Onsager's lower bound for Ar¹¹⁺

Ar¹¹⁺ (nitrogen-like argon) has 7 electrons and a fixed nucleus, with H = Σᵢ(−½∇ᵢ² − 18/rᵢ) + W (continuum, nonrelativistic, atomic units), where W sums 1/rᵢⱼ over 21 pairs. Bound its lowest energy E by replacing W with a one-electron potential.

Bounds are rounded outwards (lower ones down, upper ones up). Gaps and percentages come from the printed numbers.

The Hartree–Fock determinant 1s² 2s² 2p³ ⁴S° gives E ≤ −453.1. Its repulsion, 68.2, is a spherical Hartree energy of 89.0 less X = 20.8 for exchange and self-interaction. Dropping W leaves hydrogenic shells with 2 and 5 electrons, so E ≥ −18²(2/2 + 5/8) = −526.5.

Smear each electron into a unit cloud ∝ exp(−|x − xᵢ|²/s²). By Newton's theorem two clouds repel by at most 1/rᵢⱼ, and the 7 clouds minus any screening charge σ have positive Coulomb energy, a square that we drop. If σ is a sum of Gaussians with charges q and radii a,

W ≥ Σᵢu(rᵢ) − D,  u(r) = Σq erf(r/√(a² + s²))/r − 1/(√(2π)s),  D = ΣΣqq′/√(π(a² + a′²)).

The electrons are now independent, so E is at least the sum of the 7 lowest levels of −½∇² − 18/r + u, less D. One Gaussian, with q = 6.73, a = 0.26 and s = 0.14, makes u = 6.73 erf(r/√0.0872)/r − 1/(0.14√(2π)) and D = 6.73²/(0.26√(2π)) ≤ 69.50. Sturm counts bound the levels from below, per electron: 1s² −139.99, 2s² −25.77, 2p³ −24.13, so E ≥ −403.91 − 69.50 ≥ −473.5.

Mean radii run from 0.086 to 0.39, so let each electron take, at each r, the allowed s that makes u largest. Each row refits the parameters (the first four rows start from the later ones), and its gap is measured from −453.1.

Gaussians in σ | total charge | allowed widths | E ≥ | gap | gap/X | seconds
1 | 6.73 | 0.14 | −473.5 | 20.4 | 0.981 | 0.9
3 | 7.01 | 0.13 | −473.1 | 20.0 | 0.962 | 0.6
3 | 6.99 | 0.086, 0.19 | −470.0 | 16.9 | 0.813 | 0.9
3 | 6.99 | 0.077, 0.14, 0.23 | −469.2 | 16.1 | 0.774 | 0.8
1 | 6.34 | all | −470.4 | 17.3 | 0.832 | 0.6
2 | 6.89 | all | −468.5 | 15.4 | 0.740 | 0.7
3 | 6.99 | all | −468.4 | 15.3 | 0.736 | 2

Of the first row's gap, more Gaussians alone remove 2.0%, free widths alone 15%, and both 25%.

With the single width 0.13, (q, a) = (1.36, 0.14), (2.05, 0.23), (3.6, 0.37) gives D ≤ 71.30 and, per electron, the lower bounds 1s² −139.07, 2s² −25.74, 2p³ −24.03, so E ≥ −401.71 − 71.30 ≥ −473.1.

The last row's (q, a) = (1.5, 0.085), (2.25, 0.21), (3.24, 0.42) gives D ≤ 77.28 (the unrounded sum of self-energies near 10.6, 9.62, 9.97 and cross terms near 16.8, 12.8, 17.5). At a few radii, with one term for each Gaussian and the smeared electron's self-energy last, adding the terms as rounded:

r | best s | u(r) | screened charge 18 − ru
0.05 | 0.066 | 14.7 + 11.3 + 8.6 − 6.0 = 28.6 | 16.6
0.1 | 0.082 | 11.5 + 10.6 + 8.4 − 4.9 = 25.6 | 15.4
0.2 | 0.12 | 7.1 + 8.5 + 7.8 − 3.3 = 20.1 | 14.0
0.5 | 0.27 | 2.96 + 4.33 + 5.46 − 1.48 = 11.27 | 12.4
1 | 0.55 | 1.48 + 2.21 + 3.11 − 0.73 = 6.07 | 11.9

Its lowest levels, beside those of the bare nucleus:

subshell | electrons | −18²/2n² | level ≥ | running sum
1s | 2 | −162 | −135.50 | −271.00
2s | 2 | −40.5 | −25.02 | −321.04
2p | 3 | −40.5 | −23.35 | −391.09

So E ≥ −391.09 − 77.28 ≥ −468.4, and the gap of 15.3 is 3.4% of the upper bound's size and 22% of the repulsion. Deleting each Gaussian in turn, without refitting, costs 8.7, 9.8 and 10.

Evaluating each step in the determinant splits the gap (uncertified):

source | first row | last row
smearing | 11.83 | 7.51
square: clouds about their mean | 7.64 | 7.47
square: that mean minus σ | 0.39 | 0.02
the rest: orbital relaxation, mesh and rounding | 0.54 | 0.30

The hole energy, u minus the potential of σ, stands in for exchange. Per electron:

orbital | ⟨r⟩ | s there | exchange | hole energy | ratio
1s | 0.086 | 0.077 | −5.78 | −8.41 | 1.5
2s | 0.39 | 0.21 | −1.68 | −3.17 | 1.9
2p | 0.34 | 0.19 | −1.95 | −3.58 | 1.8

Summed over the determinant's electrons, hole energies overshoot exchange by 5.3 and 7.9 in shells n = 1 and 2. The gap is 67% of the 2p orbital's binding energy, 22.8.